Exactly solvable pieces for the SU(5) Heisenberg model on the rhombohedral lattice, J = (3/4, 1)

SU(5) spins, each with five colours, sit on the infinite rhombohedral lattice (triangular layers in ABC stacking). Its 3D cell has one site (A), and A(1,−1,0) is A shifted by (1,−1,0) cells. Each cell's six bonds form two symmetry classes:
class 1, J₁ = 3/4: A–A(1,−1,0), A–A(1,0,1), A–A(0,1,1) (in a layer, making sheets)
class 2, J₂ = 1: A–A(1,0,0), A–A(0,1,0), A–A(0,0,1) (between layers, making a connected net)
H = Σ J Pᵢⱼ counts each bond once, and Pᵢⱼ swaps two sites' colours. Bound the ground-state energy per site, e.

Decimal bounds are rounded outwards (lower ones down, upper ones up). Gaps and percentages come from the printed numbers.

Let pₖ be the mean of ⟨P⟩ over class k. The classes have 3 and 3 bonds per site, so e = (9/4)p₁ + 3p₂. An operator inequality on a small piece, averaged over its symmetry copies, constrains p₁ and p₂ in any state. Minimizing e under such constraints gives a lower bound. A piece's sites are numbered as listed. The sum C of all swaps within a set equals Σ (column − row) over the boxes of its Young diagram, which has at most five rows, and subsets' diagrams combine by the Littlewood–Richardson rule. Diagrams are given by row lengths, in the order of the C terms.

Single bonds allow −1 ≤ p₁, p₂ ≤ 1, so e ≥ −21/4, with the optimum p = (−1, −1).

Stars.
(a) On the six-arm star {A, A(1,0,0), A(−1,0,0), A(0,1,0), A(0,−1,0), A(0,0,1), A(0,0,−1)}, P₁₂+P₁₃+P₁₄+P₁₅+P₁₆+P₁₇ = C(1…7) − C(2…7) has minimum −4, at [2,2,1³] [2,2,1,1] (C = −9, −5) and [3,1⁴] [3,1³] (C = −7, −3), and next −3, for example at [2³,1] [2³] (C = −6, −3). Its six bonds of class 2 give 6p₂ ≥ −4, which the last optimum's −6 violates.
(b) On the twelve-arm star {A, A(1,0,0), A(−1,0,0), A(0,1,0), A(0,−1,0), A(0,0,1), A(0,0,−1), A(1,−1,0), A(−1,1,0), A(1,0,1), A(−1,0,−1), A(0,1,1), A(0,−1,−1)}, P₁₂+P₁₃+P₁₄+P₁₅+P₁₆+P₁₇+P₁₈+P₁₉+P₁,₁₀+P₁,₁₁+P₁,₁₂+P₁,₁₃ = C(1…13) − C(2…13) has minimum −4, at [3⁴,1] [3⁴] (C = −10, −6), [4,3,3,2,1] [4,3,3,2] (C = −6, −2), [4,4,2,2,1] [4,4,2,2] (C = −4, 0) and others, and next −3. Its six class-1 and six class-2 bonds give 6p₁ + 6p₂ ≥ −4, which the last optimum's −12 violates.
By (a) and (b), e = (1/8)(6p₂) + (3/8)(6p₁ + 6p₂) ≥ −1/2 − 3/2 = −2, now at p = (0, −2/3).

Simplices gain nothing, as p = (0, −2/3) still satisfies all 3 inequalities kept for these pieces, which aren't listed here.

Complete multipartite pieces.
(c) On the octahedron {A, A(1,1,1), A(1,0,0), A(0,1,1), A(0,1,0), A(1,0,1)}, P₁₃+P₁₄+P₁₅+P₁₆+P₂₃+P₂₄+P₂₅+P₂₆+P₃₅+P₃₆+P₄₅+P₄₆ = C(1…6) − C(5,6) − C(3,4) − C(1,2) has minimum −8, at [2,1⁴] [2] [1,1] [1,1] (C = −9, 1, −1, −1), up to swapping like groups of sites, and next −6, for example at [2,1⁴] [1,1] [1,1] [1,1] (C = −9, −1, −1, −1). Its six class-1 and six class-2 bonds give 6p₁ + 6p₂ ≥ −8, which the last optimum's −4 satisfies.
They gain nothing, as p = (0, −2/3) still satisfies all 5 inequalities kept for these pieces. The others aren't listed here.

Pieces with weighted inner bonds gain nothing, as p = (0, −2/3) still satisfies all 72 inequalities kept for these pieces, which aren't listed here.

Trial states give upper bounds.
A group of n sites, antisymmetrized in n colours, has P = −1 inside. Between groups of n and m sites with s colours in common, ⟨P⟩ = s/(nm).
Colour {A, A(0,0,1), A(1,0,1), A(0,1,1)} with 1,2,3,4 and {A(0,0,2)} with 5, and repeat by (1,0,2), (1,−1,−1) and (0,2,1). Then p₁ = (3 × (−1) + 6 × 0 + 6 × 1/4)/15 = −1/10 and p₂ = (3 × (−1) + 6 × 0 + 6 × 1/4)/15 = −1/10, so e ≤ −21/40 = −0.525.
Colour {A, A(0,−1,0), A(0,0,−1), A(−1,0,−1), A(0,−1,−1)} with 1,2,3,4,5, and repeat by (1,0,2), (1,−1,−1) and (0,2,1). Then p₁ = (3 × (−1) + 12 × 1/5)/15 = −1/25 and p₂ = (5 × (−1) + 10 × 1/5)/15 = −1/5, so e ≤ −69/100 = −0.69.
Random colours have e = 21/20, and the second state gains 87/50 on that.

Each row keeps the pieces above it, except in the last column. Gaps run from the exact fractions above to the −69/100 of the second state, relative to that gain.
pieces added | inequalities kept for these pieces (the strongest for each left side) | e ≥ | gap | e ≥ from these and single bonds
single bonds | 4 | −5.2500 | 262% | −5.2500
stars | 7 | −2.0000 | 75% | −2.0000
simplices | 3 | −2.0000 | 75% | −5.2500
complete multipartite pieces | 5 | −2.0000 | 75% | −3.7500
pieces with weighted inner bonds | 72 | −2.0000 | 75% | −3.7500
The last column also rests on:
  3p₁ + 4p₂ ≥ −5, from weights 1 (1–3, 1–4, 1–5, 1–6, 2–3, 2–4, 2–5, 2–6) and −1 (1–2) on the 6-site piece {A, A(1,−1,0), A(1,0,0), A(0,−1,0), A(1,0,1), A(0,−1,−1)}
  for complete multipartite pieces, e = (3/4)p₂ + (3/8)(6p₁ + 6p₂) ≥ −3/4 − 3 = −15/4
  for pieces with weighted inner bonds, e = (3/4)(3p₁ + 4p₂) ≥ −15/4
Of the inequalities kept in all rows together, 83 aren't printed above, as no bound in the table needs them.

So −2.0000 ≤ e ≤ −0.6900. The second state leaves slack 14/5 in (a) and 64/25 in (b). Multiplied by 1/8 and 3/8, that is 27% and 73% of the gap of 131/100. With e ≤ −69/100, single bonds and the lettered inequalities force p₁ ≤ 0.583; −0.667 ≤ p₂ ≤ 0.520.

Varying J₁ alone also uses:
  6p₁ ≥ −4, from equal weights on the six-arm star {A, A(1,−1,0), A(−1,1,0), A(1,0,1), A(−1,0,−1), A(0,1,1), A(0,−1,−1)}
The bound is then a broken line:
J₁ | optimal p | e ≥
0 to 1 | (0, −2/3) | −2
1 to 2 | (−2/3, 0) | −2J₁